Ground-state bootstrap of two coupled Kerr oscillators with two-photon driving

Bosonic modes a and b have, with no cut-off on the number of quanta,
  H = a†²a² − 3a†a + 0.5(a†² + a²) + b†²b² − 3b†b + 0.5(b†² + b²) + 0.25(a†b + b†a).
Bound its lowest eigenvalue E₀ on both sides.

Bounds, including derived ones, are rounded outwards (lower ones down, upper ones up). Widths and growth factors come from the printed numbers, and keep two significant digits.

Means are taken in a ground state, averaged over (a, b) → (−a, −b), (a, b) → (b, a) and complex conjugation, so they are real. The equations of motion are
  [a, H] = 2a†a² + a† − 3a + 0.25b
  [b, H] = 2b†b² + 0.25a + b† − 3b
Stationarity, ⟨[O, H]⟩ = 0, gives
  O = a²: 4⟨a†a³⟩ − 4⟨a²⟩ + 2⟨a†a⟩ + 0.5⟨ab⟩ + 1 = 0
  O = ab: 2⟨a†a²b⟩ + 2⟨b†ab²⟩ + 0.25⟨a²⟩ − 6⟨ab⟩ + 2⟨b†a⟩ + 0.25⟨b²⟩ = 0
  O = b²: 4⟨b†b³⟩ + 0.5⟨ab⟩ − 4⟨b²⟩ + 2⟨b†b⟩ + 1 = 0
No operator lowers the ground energy, so ⟨O†[H, O]⟩ ≥ 0:
  O = a: −2⟨a†²a²⟩ − ⟨a²⟩ + 3⟨a†a⟩ − 0.25⟨b†a⟩ ≥ 0
  O = a†: 2⟨a†²a²⟩ + ⟨a²⟩ + ⟨a†a⟩ + 0.25⟨b†a⟩ − 3 ≥ 0
  O = a†a: −2⟨a²⟩ − 0.25⟨b†a⟩ ≥ 0
  O = a†b: 2⟨a†²b†a²b⟩ − 2⟨a†b†²ab²⟩ − 0.25⟨a†b†a²⟩ + ⟨b†a²b⟩ − ⟨a†ab²⟩ + 4⟨a†b†ab⟩ + 0.25⟨b†²ab⟩ − 2⟨b†²b²⟩ − 0.25⟨b†a⟩ − ⟨b²⟩ ≥ 0

For a short certificate, H equals −11.3 + v†Gv, where the positive pivots of G's Gaussian elimination show that it is a sum of squares:
  v = (b², a², b†b, b†a, a†b, a†a, a†², 1), G = [0.21, 0.0405, 0, 0, 0, 0, 0, 0.5; 0.0405, 0.0893, −0.0445, 0, 0.0002, −0.115, 0, 0.619; 0, −0.0445, 0.79, 0.165, −0.165, −0.0417, 0.0445, −1.9159; 0, 0, 0.165, 0.0416, −0.0405, −0.0813, −0.0002, −0.225; 0, 0.0002, −0.165, −0.0405, 0.0418, 0.0813, 0, 0.2287; 0, −0.115, −0.0417, −0.0813, 0.0813, 0.887, 0.115, −2.0117; 0, 0, 0.0445, −0.0002, 0, 0.115, 0.0237, −0.349; 0.5, 0.619, −1.9159, −0.225, 0.2287, −2.0117, −0.349, 11.2526], pivots ≈ 0.21, 0.081, 0.77, 0.0060, 0.0022, 0.086, 2.8×10⁻⁴, 0.078
So E₀ ≥ −11.3.

By themselves, squares O†O with O above degree 2 add nothing, since their leading terms can't cancel. They count in the rows that impose both ⟨O†O⟩ ≥ 0 and ⟨O†[H, O]⟩ ≥ 0. The table has the least and greatest ⟨H⟩ that the constraints allow, for all O up to a degree, from exactly checked semidefinite duals. The width between them is relative to 1.38, the best upper bound's gain over the best coherent state, whose energy is about −9.031.

constraints | free moments | lower | upper | width | seconds
squares only | 15 | −10.72 | none | — | 0.04
both, degree 2 | 21 | −10.66 | −2.87 | 5.6 | 0.1
both, degree 3 | 44 | −10.490 | −8.05 | 1.8 | 0.3
both, degree 4 | 78 | −10.41569 | −8.44 | 1.4 | 2
both, degree 5 | 125 | −10.41532498 | −10.398 | 0.013 | 10

A trial state with 30 oscillator states a mode gives E₀ ≤ −10.41532496. With constraints left out at degree 4, each bound's distance from the opposite end of the best interval, [−10.41532498, −10.41532496], grows by the factor in brackets:

restriction | lower | upper
O above degree 2 only annihilates | −10.54 (×340) | −4.87 (×2.8)
O above degree 2 has at most one creation operator | −10.469 (×150) | −7.24 (×1.6)
no O above degree 2 mixes modes | −10.449 (×92) | −8.11 (×1.2)
⟨O†[H, O]⟩ ≥ 0 only to degree 3, stationarity kept | −10.41571 (×1.1) | −8.32 (×1.1)
⟨O†O⟩ only to degree 3 | −10.454 (×110) | −8.25 (×1.1)

With ⟨H⟩ at most the trial state's energy, the constraints bound other means, beside uncertified values.

mean of | certified at degree 4 | an optimum with squares only
a†a | [2.3819, 2.3839] | 2.41
a†²a² | [4.223, 4.234] | 4.11
a†² + a² | [−3.5138, −3.5042] | −3.55
a†b + b†a | [−4.273, −4.253] | −3.76
a†b† + ab | [4.112, 4.136] | 3.64
a†b†ab | [5.6179, 5.6263] | 5.73

The best coherent state, rounded to a = 1.5i and b = −1.5i, gives E₀ ≤ −9.000. On the Fock states |1, 3⟩, |2, 2⟩, |2, 4⟩, |3, 3⟩, |4, 2⟩,
  H = [−6, 0.25√6, 0, 0.5√6, 0; 0.25√6, −8, √3, 0, √3; 0, √3, −4, 0.5√3, 0; 0.5√6, 0, 0.5√3, −6, 0.5√3; 0, √3, 0, 0.5√3, −4],
and the vector (−0.28, 1, −0.36, 0.28, −0.36) gives E₀ ≤ −9.43. The ratio ⟨a†²a²⟩/⟨a†a⟩² is in [0.7430, 0.7463], so the number distribution is narrower than Poisson's. The covariance of a†a and b†b is negative, in [−0.066, −0.047].